Is there a bond in the 3dπg state of an electron and the charges 1.3 and 1.3?

An electron in ℝ³ has H = −½Δ − 1.3/r_A − 1.3/r_B in atomic units, with A and B fixed R apart. In ξ = (r_A+r_B)/R and η = (r_B−r_A)/R, the level that becomes 3d in the united atom, 3dπg, has axial angular momentum m = 1, no node in ξ and one node in η. With its energy E(R), does W = E + 1.69/R have a well, or dip under its limit at infinite R?

Bounds are rounded outwards (lower ones down, upper ones up), with R²E rounded down, distances after "good to" up and chords' coefficients to the nearest. The percentage and the limit on t come from the printed numbers, and are rounded down.

At large R, 3dπg becomes the antisymmetric pair of n = 2 parabolic states with n₁ = 0, n₂ = 0, at −169/800. There W ≈ −0.2113 + 39/(100R) + 60/(13R³) (uncertified), which repels at long range through the charges 1.3 and 0.3 of the fragments.

With E = −2p²/R², 2r_Ar_B(H−E) is the sum of X = −∂(ξ²−1)∂ + 1/(ξ²−1) + p²(ξ²−1) − 2.6Rξ on ξ > 1 and Y = −∂(1−η²)∂ + 1/(1−η²) + p²(1−η²) on |η| < 1. X's lowest eigenvalue α and Y's second β grow with p and cancel at the level, so 3dπg lies above a trial energy exactly when α + β > 0 there. On Laguerre and Legendre series, X and Y are diagonal plus a sum of squares. Dropping the squares beyond a cut gives exact floors under α and β, and zeroing the coefficients beyond it gives ceilings. At R = 18.2, cuts at N Laguerre and L Legendre terms of the right parity give:
N | L | W ≥ | W ≤ | above −169/800?
2 | 2 | −0.3348 | −0.1812 | undecided
2 | 3 | −0.1964 | −0.1888 | yes
2 | 4 | −0.1896 | −0.1893 | yes

By the virial theorem the product RE falls as R grows, with slope −⟨−½Δ⟩. So a floor under E at R keeps W ≥ −169/800 inwards as far as (RE + 1.69)/(−169/800). From R = 20:
E(20) ≥ −0.276, so RW ≥ 20×(−0.276) + 1.69 = −3.83, good to 18.2.
E(18.2) ≥ −0.283, so RW ≥ 18.2×(−0.283) + 1.69 = −3.4606, good to 16.4.
E(16.4) ≥ −0.29, so RW ≥ 16.4×(−0.29) + 1.69 = −3.066, good to 14.6.
E(14.6) ≥ −0.299, so RW ≥ 14.6×(−0.299) + 1.69 = −2.6754, good to 12.7.
E(12.7) ≥ −0.311, so RW ≥ 12.7×(−0.311) + 1.69 = −2.2597, good to 10.7.
E(10.7) ≥ −0.327, so RW ≥ 10.7×(−0.327) + 1.69 = −1.8089, good to 8.6.
E(8.6) ≥ −0.346, so RW ≥ 8.6×(−0.346) + 1.69 = −1.2856, good to 6.1.
E(6.1) ≥ −0.372, so RW ≥ 6.1×(−0.372) + 1.69 = −0.5792, good to 2.8.
E(2.8) ≥ −0.39, so RW ≥ 2.8×(−0.39) + 1.69 = 0.598, which isn't negative.
These 9 steps (30 ms) prove W ≥ −169/800 for all R ≤ 20. They exclude neither a well above −169/800 nor one beyond 20. The 0.39/R alone would allow steps of 0.39/(169/800) ≈ 1.85; the first is 1.8, and the shortest but the last 1.8.

As the lowest level of its symmetry, 3dπg also has a concave R²E, since in lengths scaled by R it is the minimum of expectation values that are linear in R. So its chords are floors, and 4 of them (with coefficients shown rounded) do the same work:
0 to 2: R²E from 0 to −1.546, so W ≥ 0.917/R ≥ 0.45850
2 to 5: R²E from −1.546 to −9.54, so W ≥ 3.78333/R² − 0.974667/R ≥ −0.04360
5 to 10: R²E from −9.54 to −33.22, so W ≥ 14.14/R² − 3.046/R ≥ −0.16405
10 to 20: R²E from −33.22 to −110.37, so W ≥ 43.93/R² − 6.025/R ≥ −0.20659

At R = 18.2, E ≤ −0.28219 lies at least 0.0709 under −169/800, which is at least 76.3% of the repulsion 1.69/18.2. Multiplying both charges by t and dividing R by t multiplies E by t² and the repulsion by t³, so 3dπg would dip under its limit for t < 0.763.